A Delsarte–Yudin test of 2 mutually unbiased real bases in dimension 16 as a ground state of exp(−r²) on ℝP¹⁵

N = 32 undirected axes in ℝ¹⁶ act as classical particles. Two at an angle θ have the distance r = sin θ. The energy E sums exp(−r²) over all 496 pairs, and E₀ is its minimum. The candidate is 2 of the 9 mutually unbiased bases that are known to exist here.

Bounds are rounded outwards (lower ones down, upper ones up). Unlike other decimals, differences from a bound (also as percentages) use its printed value.

A vector is orthogonal to the 15 others of its basis, and has squared overlap 1/16 with the 16 in other bases.

With t = cos²θ, a pair has f(t) = exp(t − 1). The zonal polynomials of ℝP¹⁵ are P₁ = (16t − 1)/15, P₂ = (120t² − 36t + 1)/85, P₃ = (704t³ − 440t² + 60t − 1)/323, … Decimals are calculated from unrounded values, and then rounded.
t | partners n | f | P₁ | P₂ | P₃
0 | 15 | 0.36787944 | −1/15 | 1/85 | −1/323
1/16 | 16 | 0.39160563 | 0 | −5/544 | 77/20672
So E/N = ½ Σ n f = 5.8919408. The candidate's structure factors S_k = 1 + Σ n P_k are S₁ = 0, S₂ = 35/34, S₃ = 77/76, so it's a 1-design. Any configuration's S_k are sums of squares, and for h = Σ c_k P_k,
2E/N = 32c₀ − h(1) + Σ n (f − h) + Σ_(k≥1) c_k S_k.
A bound needs h ≤ f and c₁, c₂, … ≥ 0.

Interpolating f at its own 0, 1/16, 1/16 gives Newton coefficients 0.36787944, 0.37961897, 0.19178654, and h = 0.39285424 + 0.39859525 P₁ + 0.1358488 P₂. It proves E₀/N ≥ 5.82201, and misses the candidate by (c₂S₂)/2 ≈ 0.0699.

With S₁ = 0 the 31 partners have the mean t = 1/31, so Jensen's inequality suggests a tangent there. At t = 1/31, f = 0.37994 and f′ = 0.37994, so the tangent is h = 0.39143012 + 0.35619375 P₁. The slack f − h = (t − 1/31)² f⁽²⁾(ξ)/2 is nonnegative, like every derivative of f. Hence E₀/N ≥ (32c₀ − h(1))/2 ≈ (32 × 0.39143012 − 0.74762387)/2, and
5.88906 ≤ E₀/N ≤ 5.89195.

These bounds differ by 0.00289, which is 1.5% of the 0.199 saved over random positions. Of the slack, 51.1% comes from t = 0 and 48.9% from t = 1/16. The candidate is not a ground state: numerical descent reaches a verified E/N ≤ 5.88942, which is below the candidate's E/N by 0.00252, or 87% of the gap. So 5.88906 ≤ E₀/N ≤ 5.88942.